Bounds on ground-state correlations in the spinless t–V model on the cross-linked ladder at n = 1/2

Spinless fermions move on an infinite one-dimensional lattice with sites A and B in each cell. Each cell's bonds, with the far end's cell offset in brackets, are of three types:
  α (legs): A–A(1), B–B(1), with t = 1, V = 6
  β (rungs): A–B, with t = 2, V = 6
  γ (diagonals): A–B(1), B–A(1), with t = 0.25, V = 1.5
Each site has five bonds.

  H = Σ_bonds [−t T_ij + V q_i q_j],

with T_ij = c†_i c_j + h.c. and q_i = n_i − ½. There are n = 1/2 fermions per site, or 1 per cell, and e is the ground-state energy per site. What can be proved about ⟨q(A0) q(A1)⟩ and ⟨T(A0,B0)⟩ and about other local means, in any ground state averaged over the translations and point symmetries of H? Sites are named by position, so B1 is site B of cell 1.

Bounds and proved ranges are rounded outwards (lower ends down, upper ends up). Percentages and ratios come from the printed numbers.

The state's expectation values (moments) have the given density, and obey four more kinds of constraint. Minimizing and maximizing a mean over all symmetric moments that do so is a semidefinite program, whose dual certifies the range.

Positivity: ⟨O†O⟩ ≥ 0 for every O on one bond, and for all linear combinations of the following. Operators are taken from windows: those of radius 0 to 6, counted in bonds, around the site A0 hold 1, 6, 10, 14, 18, 22 and 26 sites. The largest supplies c_i. That of radius 3 supplies n_i; c†_i c_j; c_i c_j; q_i c_j; q_i c_l. Here a pair i, j is a bond; l is two bonds from i. Adjoints are included. Positivity is also imposed for all O on the sites A0 B0 A1 B1 A2 B2. These involve 743 moments and give e ≥ −2.1997.

Energy: a ground state lies below every trial state. Uncorrelated sites, filled at random, have energy 0. A Hartree–Fock state in a doubled cell (densities that differ by up to 0.88 on equivalent sites) gives e ≤ −2.1794. A matrix-product state of bond dimension 16 gives e ≤ −2.1849. So the moments' energy is held below −2.1849.

Stationarity: ⟨[H, O]⟩ = 0 for every number-conserving O. A search among O of low degree gave 13 independent equations with no new moments, raising the bound to −2.1987.

Stability: the state is a ground state of H − μN for some chemical potential μ, so ⟨O†[H − μN, O]⟩ ≥ 0. This is imposed for linear combinations of one-site operators from the window of radius 3. Since μ is unknown, they have to conserve N. For Hermitian O it is the sum rule ⟨[O, [H, O]]⟩ ≥ 0:
  O = q(A0) gives 2⟨T(A0,B0)⟩ + 2⟨T(A0,A1)⟩ + 0.5⟨T(A0,B1)⟩ ≥ 0.

The table has the proved ranges as constraints are added, and then as some are weakened again.
constraints | ⟨q(A0) q(A1)⟩ | ⟨T(A0,B0)⟩ | seconds
single bonds and energy | −0.2500 to 0.0863 | −1.000 to 1.000 | <0.1
positivity and energy | −0.2165 to −0.1676 | 0.316 to 0.602 | 13
+ stationarity | −0.2060 to −0.1784 | 0.345 to 0.557 | 12
+ stability | −0.2060 to −0.1784 | 0.345 to 0.557 | 11
all four, with the mean-field ceiling −2.1794 | −0.2080 to −0.1749 | 0.324 to 0.572 | 11
no energy ceiling | −0.2402 to 0.2500 | −0.126 to 0.819 | 9
no energy ceiling and no stability | −0.2402 to 0.2500 | −0.802 to 0.819 | 9
For ⟨q(A0) q(A1)⟩, stationarity narrows the range by 44%. With no ceiling it is 18 times as wide. For ⟨T(A0,B0)⟩, stationarity narrows the range by 26%. With no ceiling it is 4.5 times as wide, and there stability cuts 42% of the range.

With all constraints, the proved ranges are these, beside uncertified values.
mean | bonds apart | proved range | best trial state | mean field
⟨T(A0,B0)⟩ | 1 | 0.345 to 0.557 | 0.421 | 0.394
⟨T(A0,B1)⟩ | 1 | −0.008 to 0.011 | 0.00006 | 0.000
⟨T(A0,A1)⟩ | 1 | 0.082 to 0.226 | 0.157 | 0.166
⟨T(A0,A2)⟩ | 2 | −0.022 to 0.020 | 0.000006 | 0.000
⟨T(A0,B2)⟩ | 2 | −0.084 to 0.029 | −0.020 | −0.019
⟨T(A0,B3)⟩ | 3 | −0.049 to 0.050 | 0.000 | 0.000
⟨T(A0,A3)⟩ | 3 | −0.084 to 0.087 | −0.0004 | −0.001
⟨T(A0,A4)⟩ | 4 | −0.079 to 0.079 | 0.000 | 0.000
⟨q(A0) q(A1)⟩ | 1 | −0.2060 to −0.1784 | −0.1985 | −0.2014
⟨q(A0) q(B0)⟩ | 1 | −0.243 to −0.219 | −0.233 | −0.233
⟨q(A0) q(B1)⟩ | 1 | 0.171 to 0.196 | 0.190 | 0.193
⟨q(A0) q(A2)⟩ | 2 | 0.160 to 0.198 | 0.189 | 0.194
⟨q(A0) q(B2)⟩ | 2 | −0.198 to −0.160 | −0.189 | −0.195
⟨q(A0) q(B3)⟩ | 3 | 0.148 to 0.202 | 0.188 | 0.195
⟨q(A0) q(A3)⟩ | 3 | −0.202 to −0.149 | −0.188 | −0.195
⟨q(A0) q(A4)⟩ | 4 | 0.125 to 0.204 | 0.188 | 0.195

The ranges prove, for instance, ⟨T(A0,B0)⟩ > ⟨T(A0,A1)⟩, ⟨q(A0) q(A1)⟩ > ⟨q(A0) q(B0)⟩, ⟨q(A0) q(B1)⟩ > ⟨q(A0) q(A1)⟩ and ⟨q(A0) q(B1)⟩ > ⟨q(A0) q(B0)⟩. They exclude none of the mean-field values. The energy itself is known to 0.63% of the 2.1849 gained over the uncorrelated sites: −2.1987 ≤ e ≤ −2.1849.